Five strictly correlated electrons in a three-dimensional harmonic dot

In continuous three-dimensional space, five electrons have the angle-averaged density ρ of oscillator orbitals of unit length. By radial nodes and angular momentum, the occupations are 2 in (0, 0) and 3 in (0, 1). Pairs at distance d repel with w = 1/d. V is the least mean repulsion of any plan, a joint distribution of the 5 positions with density ρ.

Bounds on V are rounded outwards (lower ones down, upper ones up), and percentages come from the printed numbers. Each ⟨1/r⟩_k is rounded up.

A simple plan puts electron k in the k-th concentric shell of unit charge, in a random direction. By Newton's theorem it sees the inner ones as central charges, so V ≤ Σ(k − 1)⟨1/r⟩_k ≤ 1·0.956 + 2·0.757 + 3·0.622 + 4·0.482 ≤ 6.27.

Upper bounds. The mean number N(r) within r is 1, 2, … at r = 0.902, 1.19, 1.46, 1.79. Cut ρ into 2000 thin shells of equal weight, deal them into 400 equally likely configurations, optimize each one's angles and rotate it at random. Placing electrons at N(r) = t, 1 + t, 2 + t, … for 0 < t < 1 gives V ≤ 4.85736, the zigzag t, 2 − t, 2 + t, 4 − t, 4 + t gives 4.82342, and annealing the deal gives 4.81604 (3 s).

Lower bounds. Suppose w ≥ g = u(r) + u(r′) + Σ_{l≤L} K_l(r, r′) P_l(cos θ) at all radii and mutual angles θ, where each kernel K_l is positive semidefinite. Summed over all pairs and self-pairs, its term is a sum of squared multipole moments, which average at least those of ρ (zero for l > 0). So V ≥ 4∫ρu + ½∬ρρK₀ − ½Σ∫ρK_l(r, r). A semidefinite program finds g in 18 radial splines, and interval arithmetic checks it everywhere, lowering it slightly where needed. Gaps to the best plan are relative to its repulsion:
L | unknowns | V ≥ | gap | time | g at r = r′ = 1.3
0 | 171 | 3.90739 | 19% | 3 s | 0.385
1 | 342 | 4.78294 | 0.69% | 4 s | 0.535 + 0.193 cos θ
2 | 513 | 4.81354 | 0.052% | 5 s | 0.569 + 0.240 cos θ + 0.055 P₂
3 | 684 | 4.81356 | 0.051% | 6 s | 0.569 + 0.240 cos θ + 0.056 P₂
4 | 855 | no gain | 0.051% | 9 s | 0.569 + 0.240 cos θ + 0.056 P₂
Terms of g under 0.0005 in size are left out.

So 4.81356 ≤ V ≤ 4.81604. What follows is uncertified.

The bound's derivative approximates the Kantorovich potential v = δV/δρ; a trap −v would balance the repulsion. The last three columns are averages over the best plan, for an electron at r and for the count within r:
r | N(r) | ρ | v − v(2.3) | r² × outward force | distance to nearest neighbour | count's variance
0.51 | 0.20 | 0.35 | 1.29 | 0.16 | 1.6 | 0.16
0.75 | 0.60 | 0.32 | 1.12 | 0.42 | 1.6 | 0.24
0.93 | 1.08 | 0.28 | 0.980 | 0.69 | 1.6 | 0.18
1.1 | 1.65 | 0.24 | 0.842 | 0.97 | 1.7 | 0.38
1.2 | 2.02 | 0.21 | 0.761 | 1.15 | 1.7 | 0.50
1.3 | 2.40 | 0.18 | 0.680 | 1.33 | 1.7 | 0.51
1.5 | 3.14 | 0.12 | 0.523 | 1.74 | 1.7 | 0.33
1.6 | 3.47 | 0.099 | 0.447 | 1.93 | 1.7 | 0.25
1.8 | 4.03 | 0.060 | 0.304 | 2.26 | 1.9 | 0.03
2 | 4.44 | 0.033 | 0.173 | 2.52 | 1.9 | 0.25
2.3 | 4.79 | 0.011 | 0 | 2.84 | 2.0 | 0.17

How closely the rounded series for g follow w at r = r′ = 1.3:
θ | w | L = 1 | L = 2 | L = 4
15° | 2.947 | 0.721 | 0.850 | 0.851
30° | 1.486 | 0.702 | 0.811 | 0.812
45° | 1.005 | 0.671 | 0.752 | 0.753
60° | 0.769 | 0.632 | 0.682 | 0.682
75° | 0.632 | 0.585 | 0.609 | 0.609
90° | 0.544 | 0.535 | 0.542 | 0.541
105° | 0.485 | 0.485 | 0.485 | 0.485
120° | 0.444 | 0.439 | 0.442 | 0.442
150° | 0.398 | 0.368 | 0.396 | 0.396
180° | 0.385 | 0.342 | 0.384 | 0.385

Each program's dual is a relaxed pair distribution. In any plan 5 + 2⟨Σ_{i<j} P_l(cos θ)⟩ is a mean square, but these distributions need to keep it nonnegative only for l ≤ L:
l | L = 1 | L = 2 | L = 4 | plan
1 | 0.1 | 0.1 | 0.1 | 0.1
2 | −2.8 | 0.4 | 0.4 | 0.5
3 | 11 | 5 | 6 | 7
4 | 8 | 10 | 10 | 8
5 | −0.5 | 0.4 | 0.4 | 3
6 | 5 | 6 | 6 | 5

Some of the plan's configurations, as radii and angles from the outermost, with their repulsion before rounding:
2.3 at 0°, 1.5 at 127°, 1.4 at 113°, 1.3 at 103°, 0.41 at 31°: repulsion 4.70
2.0 at 0°, 1.5 at 124°, 1.5 at 124°, 1.0 at 88°, 0.59 at 70°: repulsion 4.84
1.9 at 0°, 1.7 at 161°, 1.3 at 98°, 1.1 at 91°, 0.70 at 80°: repulsion 4.88
1.9 at 0°, 1.7 at 166°, 1.2 at 96°, 1.0 at 89°, 0.79 at 82°: repulsion 4.90
1.8 at 0°, 1.8 at 173°, 1.1 at 92°, 1.1 at 91°, 0.87 at 86°: repulsion 4.92